Raising a lower bound a few operators at a time: 6 electrons in 6 orbitals of Ti(O)H⁻ with its Ti–H bond stretched to 1.95 Å

Ti(O)H⁻, bent to 120°, with its Ti–H bond stretched from 1.73 to 1.95 Å. It lies in the xy plane. Bond lengths in Å: Ti–O 1.64. We keep 6 electrons in 6 localized ROHF/def2-SVP orbitals of the triplet, and freeze the other 26. Filled in the mean field: 1 = σ(Ti–O), 2 = σ(Ti–H). Half filled: 3 = s(Ti), 4 = dxz(Ti). Empty: 5 = d(Ti), 6 = σ*(Ti–O).

Let a_p and b_p remove an up and a down electron from orbital p, and E_pq = a_p†a_q + b_p†b_q. Then H = Σ h_pq E_pq + ½ Σ (pq|rs) (E_pq E_rs − δ_qr E_ps) is defined by these rounded integrals, with h_pq = h_qp and (pq|rs) = (qp|rs) = (rs|pq). Any others are set to zero. That can drop small repulsion integrals, apart from their mean field, which we add to h. With that and the rounding, this H is only a model of the active space. Energies are in millihartree.
h11 = −2402, h22 = −1577, h33 = −1203, h44 = −1858, h55 = −1840, h66 = −1744, h12 = −25, h13 = 24, h15 = −3, h16 = −59, h23 = 61, h25 = 37, h26 = 50, h35 = 7, h36 = 94, h56 = −2
(11|11) = 815, (11|22) = 208, (11|33) = 235, (11|44) = 394, (11|55) = 398, (11|66) = 503, (22|22) = 499, (22|33) = 206, (22|44) = 282, (22|55) = 279, (22|66) = 269, (33|33) = 278, (33|44) = 316, (33|55) = 312, (33|66) = 296, (44|44) = 667, (44|55) = 618, (44|66) = 557, (55|55) = 628, (55|66) = 547, (66|66) = 591
(13|13) = 2, (14|14) = 3, (15|15) = 4, (16|16) = 110, (23|23) = 13, (24|24) = 3, (25|25) = 4, (26|26) = 5, (34|34) = 12, (35|35) = 12, (36|36) = 11, (45|45) = 14, (46|46) = 23, (56|56) = 21
(11|13) = −13, (11|15) = −4, (11|16) = −133, (11|23) = −3, (11|25) = −9, (11|26) = −12, (11|35) = −4, (11|36) = −25, (22|15) = 3, (22|16) = 33, (22|23) = −57, (22|25) = 3, (22|26) = −3, (22|35) = 2, (22|36) = −5, (22|56) = 8, (33|16) = 35, (33|23) = 7, (33|25) = −3, (33|26) = −3, (33|35) = −12, (33|36) = −7, (44|12) = −2, (44|13) = −10, (44|15) = 2, (44|16) = 97, (44|23) = −5, (44|25) = −18, (44|26) = −21, (44|35) = −5, (44|36) = −39, (44|56) = −3, (55|12) = −2, (55|13) = −10, (55|16) = 90, (55|23) = −5, (55|25) = −18, (55|26) = −21, (55|35) = −7, (55|36) = −37, (55|56) = −3, (66|13) = −13, (66|16) = 57, (66|23) = −5, (66|25) = −12, (66|26) = −16, (66|35) = −8, (66|36) = −36, (66|56) = −2
(13|36) = 3, (14|46) = 8, (15|16) = 3, (15|56) = 7, (16|25) = −2, (16|26) = −3, (16|35) = −2, (16|36) = −8, (23|56) = −2, (24|46) = −3, (25|26) = 3, (25|36) = 2, (25|56) = −2, (26|36) = 4, (34|46) = −5, (35|56) = −5

E₀ is the lowest energy of this finite-basis H for 6 electrons with total spin 1. ⟨H⟩ is linear in the moments γ_pq = ⟨E_pq⟩ and Γ(pq|rs) = ⟨E_pq E_rs⟩ − δ_qr γ_ps, the spin-free one- and two-electron reduced density matrices (RDMs). As H is real, we can take the state to be real, with γ_pq = γ_qp and Γ(pq|rs) = Γ(rs|pq) = Γ(qp|sr). Minimizing ⟨H⟩ over all values of the moments that meet a chosen set of necessary conditions is a semidefinite program, and gives a lower bound (the variational 2-RDM method, or bootstrap).

Our operators are the excitations E_pq, the triplet excitations M_pq = √6 b_p†a_q, the singlet pairs S_pq = b_q a_p + b_p a_q, the triplet pairs T_pq = √6 a_q a_p, the hole pairs S† and T†, and c_p = √2 a_p and c†. The square roots only clear fractions. Averaging a state over all directions of its spin leaves γ and Γ unchanged, so we always do so, for trial states too. Then γ and Γ determine the averages of our operators' products. Normal ordering gives
⟨E_pq†E_rs⟩ = δ_pr γ_qs + Γ(qp|rs)
⟨M_pq†M_rs⟩ = 3δ_pr γ_qs − Γ(qp|rs) − 2Γ(qs|rp)
⟨S_pq†S_rs⟩ = Γ(pr|qs) + Γ(ps|qr)
⟨T_pq†T_rs⟩ = Γ(pr|qs) − Γ(ps|qr)
For holes, add 2δ_pq w_rs + 2δ_rs w_pq − δ_ps w_rq − δ_rq w_ps to each Γ(pq|rs), where w = δ − γ.

The N-representability conditions that we impose are:
- Sum rules, two for the number of electrons and one for the total spin: Σ γ_pp = 6, Σ_r Γ(pq|rr) = 5γ_pq and Σ Γ(pq|qp) = −10.
- Box bounds: 0 ≤ γ_pp ≤ 2, 0 ≤ Γ(pp|qq) ≤ 4, and any other γ is within ±1 and Γ within ±2.
- ⟨A†A⟩ ≥ 0 for each single operator A above.
- The square O†O has ⟨O†O⟩ ≥ 0 for every real combination O of the operators in a chosen basis, so that their moment matrix ⟨A†B⟩ is positive semidefinite. It has a block for each type of operator, and the constant 1 counts as type E. Complete blocks give the P (S, T), Q (S†, T†) and G (E, M) conditions.

This H is small enough to diagonalize, so we do that first. To make a trial state, we take the main kets of the exact lowest state, and optimize and round their amplitudes. This trial state, which we don't normalize, gives an upper bound. In its kets, pq creates the singlet pair a_p†b_q† + a_q†b_p†, pp creates a_p†b_p†, and a lone p creates a_p†.
ψ = 200|11 22 3 4⟩ − 13|22 66 3 4⟩ − 3|11 22 4 5⟩ − 3|14 22 3 6⟩ + 2|16 22 3 4⟩ − 2|22 66 1 4⟩ + |11 24 3 6⟩ + |11 66 2 4⟩ − |11 66 3 4⟩ − |12 66 3 4⟩ + |22 36 1 4⟩
Its energy is U ≈ −6363.734, and its correlation energy, counted from its first ket, is 7.7. The orbitals hold 1.99, 2.00, 1.00, 1.00, 0.00 and 0.01 electrons. By the gap we mean U minus the lower bound, and by a gain or loss a rise or fall of the lower bound. We also solve with complete blocks beforehand, and use that bound and E₀ to judge our progress and decide when to stop.

We start from an empty basis, and add 40 operators by a quick search that, after each solve, takes the candidate with the highest estimated gain per operator. That gives this basis:
Block E: all but the constant, E14, E21, E24, E31, E34, E41, E42, E43, E45, E46, E51, E52, E54, E62 and E64
Block M: M16, M22, M23, M25, M26, M62
Block S: S14, S24, S34, S46
Block S†: S11†, S16†, S22†, S26†, S33†, S36†, S44†, S55†, S66†
The bound is then −6402.4.

At each step we look for single operators or small groups that would rule out the current minimizer, and shortlist them, mainly by cheap estimates that use ψ. We try each candidate by solving again, and keep the one that raises the bound most per operator. Those that we show or work through are picked afterwards: the winner, and a sample that favours large gains and violations. Choices are made before rounding, and ties or very near ties are broken arbitrarily. Gains, losses and computed bounds follow from the rounded gaps, so a very small gain or loss shows as zero. Moments, matrix entries, weights and other diagnostics are each rounded from unrounded values, so they can disagree in the last digits, or show as zero when small. Numbers are computed in floating point unless they are called proved. Proved bounds are rounded outwards, and the windows between them come from the printed numbers, as do percentages. By the minimizer we mean the optimal moments, taken near their analytic centre if they aren't unique.

The dual solution is a certificate: it writes ⟨H⟩ as the bound plus nonnegative terms, such as weighted squares. A term's slack is its value in ψ, so the slacks add up to the gap and show where the bound, or ψ, falls short. In a tight certificate, an operator's square can therefore have a large weight only if the operator nearly annihilates ψ. A certificate's split into squares isn't unique, so squares that we quote in different places can come from different splits. If a square averages to −v at the minimizer, forcing it up to zero should raise the bound by about kv²/2, where k is its stiffness. A new operator often gains more than that, since it allows other squares too. One extra solve gives the stiffness of every square: 1/k = gᵀ(∇²Φ)⁻¹g, where g is the gradient of that average with respect to the independent moments, and Φ = −μ Σ log det is the interior-point solver's barrier, summed over the blocks and scalar inequalities, at the central path's point with μ = gap/200.

Step 1. The gap is 38.7. We try 30 candidates, and show 7.
(a) The minimizer has Γ(46|46) = −1.77 (0.00 in ψ; coefficient 23 in ⟨H⟩, counting every term with this moment), γ44 = 0.12, γ66 = 0.01 and Γ(46|64) = 0.00. For O = E46 + E64,
⟨O†O⟩ = [γ66 + Γ(46|64)] + [γ44 + Γ(46|64)] + 2Γ(46|46) = 0.01 + 0.12 − 3.54 = −3.41, against 1.0 in ψ.
Adding E46 and E64 would give the enlarged matrix the lowest eigenvalue −1.7, whose eigenvector's square has stiffness 19, which suggests a gain of 27. They gain 16.0, though neither helps alone.
(b) The minimizer has Γ(15|16) = −0.12 (0.00 in ψ; coefficient 6 in ⟨H⟩) and Γ(25|26) = −0.10 (0.00 in ψ; coefficient 6 in ⟨H⟩). For A = S22†, B = S11† and C = S56†,
⟨A†A⟩ = 4 − 4γ22 + 2Γ(22|22) = 0.00
⟨A†B⟩ = 2Γ(12|12) = 0.002, ⟨B†B⟩ = 4 − 4γ11 + 2Γ(11|11) = 0.03
⟨A†C⟩ = 2Γ(25|26) = −0.20, ⟨B†C⟩ = 2Γ(15|16) = −0.25, ⟨C†C⟩ = 2 − γ55 − γ66 + Γ(55|66) + Γ(56|65) = 1.10
So O = A + 0.9B + 0.4C has ⟨O†O⟩ = −0.14, against 0.33 in ψ.
Adding S56† would give eigenvalue −0.10 and stiffness 1.0, so we expect less than 0.1. It gains 0.6.
(c) The minimizer has Γ(44|44) = 0 and Γ(66|66) = 0.00. For O = S44 + S66,
⟨O†O⟩ = 2Γ(44|44) + 2Γ(66|66) + 4Γ(46|46) = 0.00 + 0.00 − 7.08 = −7.08, against 0.02 in ψ.
Adding S44 and S66 would give eigenvalue −3.5 and stiffness 7.4, so we expect 45, except that a gain can't exceed the gap. They gain 19.3, though neither helps alone.
Gains from other candidates: E34 and E46 → 0.9; M46 and M64 → 17.8; S36 and S44 → 1.0; S23† → 0.9.
We keep S44 and S66. Since S66 takes an electron from the nearly empty σ*(Ti–O), it nearly annihilates ψ, and its square averages to only 0.018 there. The new certificate has S66 in the square of S44 + 0.67 S66, with weight 7.7, and its cross terms with S66 supply 21 of the coefficient 23 of Γ(46|46) in ⟨H⟩.

Step 2. The gap is 19.40. We try 29 candidates.
As a check, we then solve for each operator not yet in block M, with these gains: M11 → 1.71; M12 → 0.37; M13 → 0.02; M14 → 0.00; M15 → 0.03; M21 → 0.02; M24 → 0.00; M31 → 0.00; M32 → 0.00; M33 → 0.03; M34 → 0.00; M35 → 0.00; M36 → 0.17; M41 → 0.00; M42 → 0.00; M43 → 0.00; M44 → 0.65; M45 → 0.00; M46 → 0.00; M51 → 0.08; M52 → 0.13; M53 → 0.01; M54 → 0.00; M55 → 0.02; M56 → 0.03; M61 → 2.38; M63 → 0.09; M64 → 0.00; M65 → 0.05; M66 → 0.15.
And for each not yet in block S: S11 → 0.83; S12 → 0.02; S13 → 0.06; S15 → 0.01; S16 → 0.35; S22 → 0.00; S23 → 0.12; S25 → 0.00; S26 → 0.15; S33 → 0.49; S35 → 0.00; S36 → 1.15; S45 → 0.00; S55 → 7.78; S56 → 0.23.
The best of these is also the best of our candidates. We keep S55, which takes a singlet pair from d(Ti). Since S55 takes an electron from the nearly empty d(Ti), it nearly annihilates ψ, and its square averages to about 0 there. The new certificate has S55 in the square of S55 + 0.85 S66 + 0.65 S44, with weight 5.0, and its cross terms with S55 supply 13 of the coefficient 14 of Γ(45|45) in ⟨H⟩.

Step 3. The gap is 11.62. We try 29 candidates.
Terms with most slack, taking at most one from each block: the square of E16 + 0.63 E55 + 0.58 E44 − 0.44 E26 + … with weight 55 has 2.5; the square of S11† + 0.72 S44† + 0.65 S33† − 0.53 S36† + … with weight 6.5 has 2.1; the square of S46 + 0.18 S14 + … with weight 44 has 1.5.
As a check, we then solve for each operator not yet in block M, with these gains: M11 → 1.74; M12 → 0.30; M13 → 0.05; M14 → 0.00; M15 → 0.07; M21 → 0.04; M24 → 0.00; M31 → 0.00; M32 → 0.00; M33 → 0.04; M34 → 0.00; M35 → 0.01; M36 → 0.23; M41 → 0.00; M42 → 0.00; M43 → 0.00; M44 → 0.74; M45 → 0.00; M46 → 0.00; M51 → 0.09; M52 → 0.15; M53 → 0.01; M54 → 0.00; M55 → 0.02; M56 → 0.00; M61 → 2.44; M63 → 0.10; M64 → 0.00; M65 → 0.03; M66 → 0.12.
And for each not yet in block S: S11 → 0.92; S12 → 0.03; S13 → 0.06; S15 → 0.00; S16 → 0.54; S22 → 0.01; S23 → 0.15; S25 → 0.00; S26 → 0.22; S33 → 1.42; S35 → 0.03; S36 → 2.15; S45 → 0.00; S56 → 0.14.
The best of these is also the best of our candidates. We keep M61, which moves an electron from σ(Ti–O) to σ*(Ti–O) and flips its spin. To see why M16 and M61 go together, note that M16|22 66 3 4⟩ = −M61|11 22 3 4⟩. These kets have amplitudes −13 and 200 in ψ, so they cancel in M16 − 0.065 M61. Its square averages to 0.0014 in ψ, against 0.027 for M16 alone. The new certificate has M61 in the square of M16 + 0.08 M26 − 0.08 M61 + …, with weight 151, and its cross terms with M61 supply 71 of the coefficient 110 of Γ(16|16) in ⟨H⟩.

Step 4. The gap is 9.18. We try 29 candidates, and show 11.
(a) The minimizer has Γ(13|66) = −0.008 (0.001 in ψ; coefficient −26 in ⟨H⟩) and Γ(33|66) = 0.021 (0.009 in ψ). For A = M16, B = M36 and C = M61,
⟨A†A⟩ = 3γ66 − 2Γ(11|66) − Γ(16|61) = 0.038
⟨A†B⟩ = −2Γ(13|66) − Γ(16|63) = 0.025, ⟨B†B⟩ = 3γ66 − 2Γ(33|66) − Γ(36|63) = 0
⟨A†C⟩ = −3Γ(16|16) = 0.47, ⟨B†C⟩ = −3Γ(16|36) = −0.13, ⟨C†C⟩ = 3γ11 − 2Γ(11|66) − Γ(16|61) = 5.95
So O = A − B − 0.1C has ⟨O†O⟩ = −0.073, against 0.022 in ψ.
Adding M36 would give eigenvalue −0.052 and stiffness 180, so we expect 0.24. It gains 0.30.
(b) The minimizer has Γ(34|64) = 0.39 (0.00 in ψ; coefficient −10 in ⟨H⟩), Γ(33|66) = 0.02, Γ(36|63) = 0.00 and Γ(44|44) = 0.00. For O = S36 − S44,
⟨O†O⟩ = [Γ(33|66) + Γ(36|63)] + 2Γ(44|44) − 4Γ(34|64) = 0.02 + 0.00 − 1.56 = −1.54, against less than 0.01 in ψ.
Adding S36 would give eigenvalue −0.77 and stiffness 9.0, so we expect 2.7. It gains 2.15.
(c) The minimizer has Γ(14|42) = −0.83 (0.00 in ψ; coefficient 0 in ⟨H⟩), γ44 = 0.83 (1.00 in ψ), Γ(11|44) = 1.65, Γ(12|44) = 0.00, Γ(14|41) = −0.83, Γ(22|44) = 1.65 and Γ(24|42) = −0.83. For O = M14 − M24,
⟨O†O⟩ = [3γ44 − 2Γ(11|44) − Γ(14|41)] + [3γ44 − 2Γ(22|44) − Γ(24|42)] + 2[2Γ(12|44) + Γ(14|42)] = 0.02 + 0.02 − 1.66 = −1.62, against 0.02 in ψ.
Adding M14 and M24 would give eigenvalue −0.80 and stiffness 12, so we expect 3.8. They gain 0.64, though neither helps alone.
Gains from other candidates: E14 and E24 → 0.66; M15 → 0.24; M52 → 0.10; M63 → 0.30; M66 → 0.13; S16 → 0.18; S14† and S24† → 0.65; S56† → 0.67.
We keep S36, which takes a singlet pair from s(Ti) and σ*(Ti–O). The new certificate has S36 in the square of S55 + 0.56 S44 + 0.34 S66 − 0.28 S36, with weight 15, and its cross terms with S36 supply −9.5 of the coefficient −10 of Γ(34|64) in ⟨H⟩.

Step 5. The gap is 7.03. We try 29 candidates, and show 8.
The off-diagonal moments that lower the minimizer's energy most, relative to ψ, are Γ(11|16) = 0.046 (0.030 in ψ; coefficient −266 in ⟨H⟩), γ36 = −0.017 (0.000 in ψ; coefficient 188 in ⟨H⟩), Γ(16|16) = −0.157 (−0.129 in ψ; coefficient 110 in ⟨H⟩) and Γ(22|23) = 0.027 (0.000 in ψ; coefficient −114 in ⟨H⟩).
The minimizer has Γ(14|42) = −0.95 (0.00 in ψ; coefficient 0 in ⟨H⟩). For A = S14† and B = S24†,
⟨A†A⟩ = 2 − γ11 − γ44 + Γ(11|44) + Γ(14|41) = 0.00
⟨A†B⟩ = −γ12 + Γ(12|44) + Γ(14|42) = −0.95, ⟨B†B⟩ = 2 − γ22 − γ44 + Γ(22|44) + Γ(24|42) = 0.01
So O = A + B has ⟨O†O⟩ = −1.9, against less than 0.01 in ψ.
Adding S14† and S24† would give eigenvalue −0.94 and stiffness 17, so we expect 7.5, except that a gain can't exceed the gap. They gain 0.75, though neither helps alone.
Other candidates:
add | lowest eigenvector of the enlarged matrix | eigenvalue −v | eigenvector's square in ψ | k | kv²/2 | gain
E14, E24 | 0.7 E14 + 0.7 E24 | −0.95 | 0.002 | 16 | 7.2 | 0.76
M12, M44 | 0.9 M12 − 0.5 M44 − 0.2 M26 + 0.2 M16 + … | −1.0 | 0.64 | 6.6 | 3.3 | 1.86
M44 | 0.7 M16 − 0.7 M26 − 0.2 M44 + 0.07 M25 + … | −0.081 | 0.069 | 9.0 | 0.03 | 1.80
S13† | 0.8 S13† − 0.6 S11† + 0.2 S16† + 0.08 S22† + … | −0.031 | 0.0051 | 11 | 0.01 | 0.27
S23† | 0.7 S23† + 0.4 S33† − 0.4 S22† + 0.2 S44† + … | −0.060 | 0.014 | 0.026 | <0.01 | 1.17
S56† | 0.7 S11† + 0.6 S22† + 0.2 S56† + 0.06 S66† + … | −0.061 | 0.061 | 80 | 0.15 | 0.66
T14†, T24† | 0.7 T14† − 0.7 T24† | −0.89 | 0.008 | 13 | 5.1 | 0.71
We keep M44, which flips the spin in dxz(Ti). The new certificate has M44 in the square of M16 − 0.08 M61 + 0.06 M23 − 0.03 M44 + …, with weight 134, and its cross terms with M44 supply all of the coefficient 16 of Γ(14|46) in ⟨H⟩.

Step 6. The gap is 5.23. We try 29 candidates, and show 8.
Slack in each block or other part of the certificate, leaving out any that rounds to zero: single operators 0.4, E 3.4, M 0.7, S 0.4, S† 0.3.
Terms with most slack: the square of E16 − 0.88 E36 + 0.74 E55 + 0.7 E44 + … with weight 26 has 1.5; the square of M16 − 0.5 M25 + 0.14 M23 − 0.08 M61 + … with weight 49 has 0.37.
Off the diagonal, the energy is lowered most by γ36 = −0.015 (0.000 in ψ; coefficient 188 in ⟨H⟩), Γ(16|16) = −0.154 (−0.129 in ψ; coefficient 110 in ⟨H⟩), Γ(22|23) = 0.016 (0.000 in ψ; coefficient −114 in ⟨H⟩) and Γ(11|16) = 0.036 (0.030 in ψ; coefficient −266 in ⟨H⟩).
The minimizer has Γ(25|52) = −0.08 (0.00 in ψ; coefficient 4 in ⟨H⟩). For A = E25, B = E15 and C = E62,
⟨A†A⟩ = γ55 + Γ(25|52) = 0.0049
⟨A†B⟩ = Γ(15|52) = −0.0073, ⟨B†B⟩ = γ55 + Γ(15|51) = 0.020
⟨A†C⟩ = Γ(25|26) = −0.111, ⟨B†C⟩ = Γ(15|26) = −0.04, ⟨C†C⟩ = γ22 + Γ(26|62) = 1.98
So O = A + 0.4B + 0.06C has ⟨O†O⟩ = −0.0059, against 0.0072 in ψ.
Adding E62 would give eigenvalue −0.012 and stiffness 2200, so we expect 0.16. It gains 0.33.
Other candidates:
add | eigenvector | −v | in ψ | k | kv²/2 | gain
M12 | 0.9 M12 − 0.3 M44 − 0.1 M26 + 0.09 M16 + … | −0.31 | 0.30 | 0.36 | 0.02 | 0.06
M21 | 0.9 M21 − 0.3 M44 − 0.1 M26 − 0.07 M23 + … | −0.31 | 0.28 | 0.34 | 0.02 | 0.05
M36 | 0.8 M36 − 0.6 M16 + 0.2 M25 − 0.08 M23 + … | −0.050 | 0.023 | 180 | 0.23 | 0.32
S33 | 0.7 S33 + 0.6 S55 + 0.3 S66 + 0.2 S44 + … | −0.32 | 0.001 | 27 | 1.4 | 1.47
S45 | 0.7 S45 − 0.6 S34 + 0.3 S46 + … | −0.027 | 0.0004 | 0.013 | <0.01 | 0.00
S56† | 0.8 S11† + 0.5 S22† + 0.2 S56† + 0.07 S66† + … | −0.085 | 0.082 | 35 | 0.13 | 0.82
T15†, T16† | 0.8 T16† + 0.6 T15† | −0.016 | 0.011 | 960 | 0.12 | 0.19
We keep S33, which takes a singlet pair from s(Ti). The new certificate has S33 in the square of S33 + 0.43 S44 + 0.42 S55 + 0.29 S66 + …, with weight 7.1, and its cross terms with S33 supply all of the coefficient 12 of Γ(35|35) in ⟨H⟩.

Step 7. The gap is 3.76. We try 30 candidates, and show 9.
Off the diagonal, the energy is lowered most by γ36 = −0.017 (0.000 in ψ; coefficient 188 in ⟨H⟩), Γ(16|16) = −0.149 (−0.129 in ψ; coefficient 110 in ⟨H⟩), γ26 = −0.023 (−0.005 in ψ; coefficient 100 in ⟨H⟩) and Γ(22|23) = 0.013 (0.000 in ψ; coefficient −114 in ⟨H⟩).
The minimizer has Γ(25|52) = −0.035 (0.000 in ψ; coefficient 4 in ⟨H⟩) and Γ(25|26) = −0.11 (0.00 in ψ; coefficient 6 in ⟨H⟩). For A = E25, B = E36, C = E15 and D = E62,
⟨A†A⟩ = γ55 + Γ(25|52) = 0.005
⟨A†B⟩ = Γ(25|63) = 0.0024, ⟨B†B⟩ = γ66 + Γ(36|63) = 0.004
⟨A†C⟩ = Γ(15|52) = −0.007, ⟨B†C⟩ = Γ(15|63) = −0.004, ⟨C†C⟩ = γ55 + Γ(15|51) = 0.018
⟨A†D⟩ = Γ(25|26) = −0.111, ⟨B†D⟩ = Γ(26|36) = −0.113, ⟨C†D⟩ = Γ(15|26) = −0.04, ⟨D†D⟩ = γ22 + Γ(26|62) = 1.99
So O = A + B + 0.5C + 0.1D has ⟨O†O⟩ = −0.022, against 0.023 in ψ.
Adding E62 would give eigenvalue −0.014 and stiffness 2700, so we expect 0.26. It gains 0.39.
Other candidates:
add | eigenvector | −v | in ψ | k | kv²/2 | gain
E21 | 0.7 E21 + 0.4 E25 + 0.4 E23 − 0.2 E22 + … | −0.023 | 0.0030 | 0.020 | <0.01 | 0.32
M12 | 0.9 M12 − 0.3 M44 − 0.1 M26 + 0.08 M16 + … | −0.38 | 0.34 | 0.26 | 0.02 | 0.05
M21 | 0.9 M21 − 0.3 M44 − 0.1 M26 + 0.06 M16 + … | −0.39 | 0.32 | 0.24 | 0.02 | 0.06
M33 | 0.9 M16 + 0.5 M26 − 0.07 M33 + 0.07 M23 + … | −0.013 | 0.012 | 2600 | 0.22 | 0.35
M52 | M26 + 0.2 M25 + 0.07 M22 − 0.06 M52 + … | −0.019 | 0.028 | 760 | 0.14 | 0.17
S16 | 0.7 S16 + 0.7 S44 + 0.2 S66 + 0.2 S55 + … | −0.010 | 0.0003 | 980 | 0.05 | 0.15
S26 | 0.8 S44 − 0.6 S26 + 0.1 S66 − 0.1 S36 + … | −0.026 | 0.0040 | 220 | 0.07 | 0.13
S56† | 0.8 S11† + 0.5 S22† + 0.2 S56† + 0.07 S66† + … | −0.084 | 0.080 | 7.7 | 0.03 | 0.84
We keep S56†, which puts a singlet pair into d(Ti) and σ*(Ti–O).

Step 8. The gap is 2.922. We try 29 candidates.
As a check, we then solve for each operator not yet in block M, with these gains: M11 → 0.110; M12 → 0.048; M13 → 0.094; M14 → 0.000; M15 → 0.082; M21 → 0.072; M24 → 0.000; M31 → 0.004; M32 → 0.004; M33 → 0.367; M34 → 0.000; M35 → 0.009; M36 → 0.128; M41 → 0.000; M42 → 0.000; M43 → 0.000; M45 → 0.000; M46 → 0.000; M51 → 0.010; M52 → 0.010; M53 → 0.022; M54 → 0.000; M55 → 0.075; M56 → 0.111; M63 → 0.479; M64 → 0.000; M65 → 0.008; M66 → 0.143.
And for each not yet in block S: S11 → 0.090; S12 → 0.001; S13 → 0.017; S15 → 0.003; S16 → 0.177; S22 → 0.011; S23 → 0.019; S25 → 0.003; S26 → 0.080; S35 → 0.065; S45 → 0.001; S56 → 0.171.
The best of these is also the best of our candidates. We keep M63, which moves an electron from s(Ti) to σ*(Ti–O) and flips its spin. The new certificate has M63 in the square of M16 − 0.51 M26 − 0.08 M61 + 0.04 M63 + …, with weight 48, and its cross terms with M63 supply −11 of the coefficient −16 of Γ(16|36) in ⟨H⟩.

Step 9. The gap is 2.443. We try 30 candidates, and show 10.
Slack by part: single operators 0.27, E 1.25, M 0.38, S 0.31, S† 0.23.
Terms with most slack: the square of E25 − 0.85 E55 − 0.79 E44 + 0.73 E13 + … with weight 17 has 0.6; the square of M16 − 0.39 M26 − 0.08 M61 + 0.05 M22 + … with weight 64 has 0.26.
(a) The minimizer has Γ(14|42) = −0.54 (0.00 in ψ; coefficient 0 in ⟨H⟩), γ11 = 1.99, γ44 = 0.99, Γ(11|22) = 3.97, Γ(12|21) = −1.99, Γ(12|44) = 0.00 and Γ(44|44) = 0.00. For O = M21 − 0.3 M44,
⟨O†O⟩ = [3γ11 − 2Γ(11|22) − Γ(12|21)] + 0.09[3γ44 − 3Γ(44|44)] + 0.6[Γ(12|44) + 2Γ(14|42)] = 0.02 + 0.27 − 0.65 = −0.36, against 0.27 in ψ.
Adding M21 would give eigenvalue −0.36 and stiffness 0.21, so we expect 0.014. It gains 0.026. The new minimizer satisfies this square mainly by moving Γ(14|42) from −0.54 to −0.01.
(b) The minimizer has Γ(13|36) = −0.12 (−0.03 in ψ; coefficient 6 in ⟨H⟩) and Γ(16|16) = −0.149 (−0.129 in ψ; coefficient 110 in ⟨H⟩). For A = M16, B = M33 and C = M61,
⟨A†A⟩ = 3γ66 − 2Γ(11|66) − Γ(16|61) = 0.037
⟨A†B⟩ = −2Γ(13|36) − Γ(16|33) = 0.214, ⟨B†B⟩ = 3γ33 − 3Γ(33|33) = 2.98
⟨A†C⟩ = −3Γ(16|16) = 0.448, ⟨B†C⟩ = −2Γ(13|36) − Γ(16|33) = 0.21, ⟨C†C⟩ = 3γ11 − 2Γ(11|66) − Γ(16|61) = 5.96
So O = A − 0.07B − 0.07C has ⟨O†O⟩ = −0.010, against 0.012 in ψ.
Adding M33 would give eigenvalue −0.013 and stiffness 3100, so we expect 0.26. It gains 0.391.
(c) The minimizer has Γ(11|56) = −0.018 (0.000 in ψ; coefficient 0 in ⟨H⟩) and γ55 = 0.021 (0.000 in ψ). For A = T16† and B = T15†,
⟨A†A⟩ = 6 − 3γ11 − 3γ66 + Γ(11|66) − Γ(16|61) = 0
⟨A†B⟩ = −3γ56 + Γ(11|56) − Γ(15|61) = −0.014, ⟨B†B⟩ = 6 − 3γ11 − 3γ55 + Γ(11|55) − Γ(15|51) = 0.031
So O = A + 0.4B has ⟨O†O⟩ = −0.0062, against 0.0054 in ψ.
Adding T15† and T16† would give eigenvalue −0.0052 and stiffness 5300, so we expect 0.072. They gain 0.096.
Gains from other candidates: E14 and E64 → 0.073; E52 → 0.158; M12 → 0.029; M15 → 0.068; M36 → 0.036; M66 → 0.049; S45 → 0.000.
We keep M33, which flips the spin in s(Ti). The new certificate has M33 in the square of M16 + 0.27 M26 − 0.07 M61 − 0.011 M33 + …, with weight 137, and its cross terms with M33 supply 5.6 of the coefficient 6 of Γ(13|36) in ⟨H⟩.

Step 10. The gap is 2.052. We try 29 candidates, and show 6.
Off the diagonal, the energy is lowered most by Γ(16|16) = −0.147 (−0.129 in ψ; coefficient 110 in ⟨H⟩), Γ(11|16) = 0.037 (0.030 in ψ; coefficient −266 in ⟨H⟩) and γ25 = −0.017 (0.000 in ψ; coefficient 74 in ⟨H⟩).
add | eigenvector | −v | in ψ | k | kv²/2 | gain
E21 | 0.7 E21 + 0.5 E23 + 0.4 E35 − 0.1 E55 + … | −0.029 | 0.0005 | 1.4 | 0.001 | 0.161
M12 | 0.9 M12 − 0.4 M44 + 0.1 M33 − 0.09 M26 + … | −0.43 | 0.36 | 0.15 | 0.014 | 0.029
M21 | 0.9 M21 − 0.4 M44 + 0.1 M33 − 0.09 M26 + … | −0.45 | 0.33 | 0.15 | 0.015 | 0.026
M36 | 0.7 M36 − 0.7 M16 − 0.2 M26 + 0.05 M61 + … | −0.032 | 0.010 | 170 | 0.087 | 0.076
S45 | 0.7 S45 − 0.6 S34 + 0.3 S46 + … | −0.016 | 0.0007 | 0.0051 | <0.001 | 0.001
S56 | 0.7 S56 − 0.7 S44 − 0.07 S66 − 0.07 S33 + … | −0.28 | <0.001 | 0.55 | 0.022 | 0.164
We keep S56, which takes a singlet pair from d(Ti) and σ*(Ti–O). The new certificate has S56 in the square of S56 − 0.12 S66 − 0.08 S36 + …, with weight 23, and its cross terms with S56 supply −3.8 of the coefficient −16 of Γ(35|66) in ⟨H⟩.

Step 11. The gap is 1.888. We try 29 candidates, and show 6.
add | eigenvector | −v | in ψ | k | kv²/2 | gain
M12 | 0.9 M12 − 0.4 M44 + 0.1 M33 − 0.09 M26 + … | −0.45 | 0.37 | 0.14 | 0.014 | 0.026
M21 | 0.9 M21 − 0.4 M44 + 0.1 M33 − 0.08 M26 + … | −0.47 | 0.34 | 0.14 | 0.015 | 0.025
M36 | 0.7 M36 − 0.6 M16 − 0.3 M26 + 0.05 M61 + … | −0.033 | 0.010 | 200 | 0.11 | 0.085
S11 | 0.7 S66 + 0.4 S33 + 0.4 S55 + 0.06 S11 + … | −0.0094 | 0.0012 | 1700 | 0.075 | 0.094
S14†, S24† | 0.7 S24† + 0.7 S14† | −0.61 | 0.002 | 0.24 | 0.045 | 0.026
S23† | 0.8 S23† + 0.4 S11† − 0.4 S22† − 0.3 S16† + … | −0.013 | 0.0013 | 0.0035 | <0.001 | 0.235
We keep S23†, which puts a singlet pair into σ(Ti–H) and s(Ti).

Step 12. The gap is 1.653. We try 30 candidates, and show 7.
Slack by part: single operators 0.18, E 0.72, M 0.29, S 0.24, S† 0.22.
Terms with most slack: the square of E44 + 0.92 E55 − 0.9 E25 + 0.82 E16 + … with weight 27 has 0.32; the square of M16 − 0.44 M26 − 0.07 M61 + 0.06 M22 + … with weight 82 has 0.22.
add | eigenvector | −v | in ψ | k | kv²/2 | gain
E21 | 0.7 E21 − 0.6 E35 + 0.3 E23 − 0.1 E36 + … | −0.029 | 0.0003 | 0.17 | <0.001 | 0.119
E52 | 0.8 E16 − 0.3 E36 − 0.2 E25 − 0.04 E52 + … | −0.0031 | 0.0055 | 19 | <0.001 | 0.103
M12 | 0.9 M12 − 0.4 M44 + 0.1 M33 − 0.05 M26 + … | −0.68 | 0.48 | 0.082 | 0.019 | 0.026
M12, M21 | 0.6 M21 + 0.6 M12 − 0.5 M44 + 0.1 M33 + … | −1.2 | 0.63 | 0.033 | 0.024 | 0.035
M21 | 0.9 M21 − 0.4 M44 + 0.1 M33 − 0.05 M26 + … | −0.70 | 0.45 | 0.083 | 0.020 | 0.027
M36 | 0.7 M16 − 0.7 M36 − 0.2 M25 − 0.09 M26 + … | −0.022 | 0.0090 | 240 | 0.058 | 0.059
S14†, S24† | 0.7 S24† + 0.7 S14† | −0.77 | 0.002 | 0.18 | 0.053 | 0.024
We keep E21, which moves an electron from σ(Ti–O) to σ(Ti–H). The new certificate has E21 in the square of E21 + 0.72 E11 − 0.63 E13 − 0.27 E22 + …, with weight 16, and its cross terms with E21 supply −8.6 of the coefficient −50 of γ12 in ⟨H⟩.

Step 13. The gap is 1.534. We try 29 candidates, and show 7.
(a) The minimizer has Γ(15|15) = −0.028 (0.000 in ψ; coefficient 4 in ⟨H⟩), Γ(16|16) = −0.145 (−0.129 in ψ; coefficient 110 in ⟨H⟩), Γ(56|56) = −0.0010 (0.0000 in ψ; coefficient 21 in ⟨H⟩), Γ(11|11) = 1.99, Γ(55|55) = 0.0001 and Γ(66|66) = 0.0122. For O = S55 + 0.7 S66 + 0.07 S11,
⟨O†O⟩ = 2Γ(55|55) + 0.98Γ(66|66) + 0.0098Γ(11|11) + 2.8Γ(56|56) + 0.28Γ(15|15) + 0.196Γ(16|16) = 0.0002 + 0.0120 + 0.0195 − 0.0028 − 0.0078 − 0.0284 = −0.0073, against 0.0028 in ψ.
Adding S11 would give eigenvalue −0.0086 and stiffness 2700, so we expect 0.10. It gains 0.087.
(b) The minimizer has Γ(14|42) = −0.69 (0.00 in ψ; coefficient 0 in ⟨H⟩), γ22 = 2.00, γ44 = 1.00, Γ(11|22) = 3.97, Γ(12|21) = −1.99, Γ(12|44) = 0.00 and Γ(44|44) = 0.00. For O = M12 − 0.4 M44,
⟨O†O⟩ = [3γ22 − 2Γ(11|22) − Γ(12|21)] + 0.16[3γ44 − 3Γ(44|44)] + 0.8[Γ(12|44) + 2Γ(14|42)] = 0.05 + 0.48 − 1.10 = −0.57, against 0.51 in ψ.
Adding M12 would give eigenvalue −0.55 and stiffness 0.074, so we expect 0.011. It gains 0.016.
Gains from other candidates: E14 and E24 → 0.017; E14 and E64 → 0.046; M11 → 0.060; M52 → 0.022; S16 → 0.086.
We keep S11, which takes a singlet pair from σ(Ti–O). Note that S66|22 66 3 4⟩ = S11|11 22 3 4⟩. These kets have amplitudes −13 and 200 in ψ, so they cancel in S66 + 0.065 S11. Its square averages to 0.00080 in ψ, against 0.018 for S66 alone. The new certificate has S11 in the square of S44 + 0.82 S55 + 0.69 S66 + 0.06 S11 + …, with weight 7.6, and its cross terms with S11 supply 1.5 of the coefficient 4 of Γ(15|15) in ⟨H⟩.

Step 14. The gap is 1.447. We try 29 candidates, and show 13.
(a) The minimizer has Γ(14|42) = −0.68 (0.00 in ψ; coefficient 0 in ⟨H⟩), γ11 = 1.99, γ44 = 0.99, Γ(11|22) = 3.97, Γ(12|21) = −1.99, Γ(12|44) = 0.00 and Γ(44|44) = 0. For O = M21 − 0.4 M44,
⟨O†O⟩ = [3γ11 − 2Γ(11|22) − Γ(12|21)] + 0.16[3γ44 − 3Γ(44|44)] + 0.8[Γ(12|44) + 2Γ(14|42)] = 0.02 + 0.48 − 1.09 = −0.59, against 0.48 in ψ.
Adding M21 would give eigenvalue −0.57 and stiffness 0.075, so we expect 0.012. It gains 0.047.
(b) The minimizer has Γ(14|42) = −0.68 (0.00 in ψ; coefficient 0 in ⟨H⟩). For A = S14† and B = S24†,
⟨A†A⟩ = 2 − γ11 − γ44 + Γ(11|44) + Γ(14|41) = 0.01
⟨A†B⟩ = −γ12 + Γ(12|44) + Γ(14|42) = −0.68, ⟨B†B⟩ = 2 − γ22 − γ44 + Γ(22|44) + Γ(24|42) = 0.00
So O = A + B has ⟨O†O⟩ = −1.4, against less than 0.01 in ψ.
Adding S14† and S24† would give eigenvalue −0.68 and stiffness 0.15, so we expect 0.035. They gain 0.016, though neither helps alone.
(c) The minimizer has Γ(16|25) = 0.06 (0.00 in ψ; coefficient −4 in ⟨H⟩) and Γ(16|16) = −0.143 (−0.129 in ψ; coefficient 110 in ⟨H⟩). For A = E16, B = E61, C = E44 and D = E52,
⟨A†A⟩ = γ66 + Γ(16|61) = 0.01265
⟨A†B⟩ = Γ(16|16) = −0.1433, ⟨B†B⟩ = γ11 + Γ(16|61) = 1.99
⟨A†C⟩ = Γ(16|44) = 0.035, ⟨B†C⟩ = Γ(16|44) = 0.03, ⟨C†C⟩ = γ44 + Γ(44|44) = 0.99
⟨A†D⟩ = Γ(16|25) = 0.064, ⟨B†D⟩ = Γ(16|52) = −0.01, ⟨C†D⟩ = Γ(25|44) = −0.01, ⟨D†D⟩ = γ22 + Γ(25|52) = 1.99
So O = A + 0.07B − 0.04C − 0.03D has ⟨O†O⟩ = −0.0011, against 0.0021 in ψ.
Adding E52 would give eigenvalue −0.0027 and stiffness 59, so we expect less than 0.001. It gains 0.088.
Gains from other candidates: E14 and E24 → 0.016; M11 → 0.053; M12 → 0.016; M13 → 0.018; M14 and M24 → 0.016; M53 → 0.003; S12 → 0.002; S16 → 0.072; S26 → 0.004; S13† → 0.063.
We keep E52, which moves an electron from σ(Ti–H) to d(Ti).

In tables, O combines the new operators, and perhaps some already in the basis, so that its square has a negative average at the minimizer.

Steps 15 to 20, showing only what we keep:
step | gap | add | O | ⟨O†O⟩ | in ψ | gain
15 | 1.359 | S16 | S16 + S55 | −0.019 | 0.0012 | 0.078
16 | 1.281 | M21 | M21 − 0.4 M44 | −0.77 | 0.48 | 0.050
17 | 1.231 | M66 | M66 − 0.6 M26 − 0.3 M16 | −0.0070 | 0.0016 | 0.061
18 | 1.170 | S35 | S35 − S56 | −0.015 | 0 | 0.044
19 | 1.126 | M36 | M25 + 0.5 M36 | −0.0036 | 0.0039 | 0.037
20 | 1.089 | M11 | M11 + M23 | −0.012 | 0.0031 | 0.031

With 21 operators added, the bound is −6364.792 and the gap is 1.058. We stop here, because little is left to gain in this way.

To judge what completing one block would gain, we can add up kv²/2 over the negative eigenvectors that it would have at the last minimizer:
block | lowest eigenvalue | Σ kv²/2 | gain
E | −0.021 | 0.019 | 0.125
M | −0.014 | 0.005 | 0.190
S | −0.016 | 0.003 | 0.057
S† | −0.018 | 0.002 | 0.073
T | −0.0031 | 0.004 | 0.008
T† | −0.0036 | 0.028 | 0.085
Completing every block, which gives all of P, Q and G, would leave a gap of 0.742. Adding the T1 and T2 conditions as well, ⟨O†O + OO†⟩ ≥ 0 for every cubic O, would leave 0.130.

To see which of the first 18 choices still matter, we take each out of the final basis in turn:
operators | gain when added | loss if removed now
S44, S66 | 19.3 | 34.0
S55 | 7.78 | 10.40
M61 | 2.44 | 1.325
S36 | 2.15 | 2.58
M44 | 1.80 | 2.27
S33 | 1.47 | 1.489
S56† | 0.84 | 0.401
M63 | 0.479 | 0.298
M33 | 0.391 | 0.384
S56 | 0.164 | 0.147
S23† | 0.235 | 0.161
E21 | 0.119 | 0.097
S11 | 0.087 | 0.060
E52 | 0.088 | 0.081
S16 | 0.078 | 0.078
M21 | 0.050 | 0.063
M66 | 0.061 | 0.054
S35 | 0.044 | 0.046

The sum-of-squares certificate for the conditions that we chose, rounded to rational numbers and verified in exact arithmetic, proves E₀ ≥ −6364.793. These are some of its main squares:
weight | operator | slack
260 | S16† − 0.26 S11† − 0.04 S26† + … | 0.02
178 | M16 + 0.15 M11 + 0.08 M66 − 0.07 M61 + … | 0.09
95 | E16 − 0.3 E33 + 0.28 E44 + 0.26 E66 + … | 0.10
78 | S11† − 0.1 S26† + 0.07 S66† + 0.05 S23† + … | 0.06
60 | E44 + 0.83 E55 − 0.5 E11 − 0.21 E21 + … | 0.10
40 | E33 − 0.89 E66 − 0.63 E11 + 0.44 E26 + … | 0.09
Note that E33|11 22 3 4⟩ = E44|11 22 3 4⟩. So this ket of ψ is annihilated by E33 − E44. Its square averages to less than 0.001 in ψ, against 1.0 for E33 alone.

With the trial state, we have proved −6364.793 ≤ E₀ ≤ −6363.734, a window of 1.059, or 14% of ψ's correlation energy. Our earlier diagonalization gave E₀ ≈ −6363.841, so the lower bound is off by 0.952 and the upper by 0.107.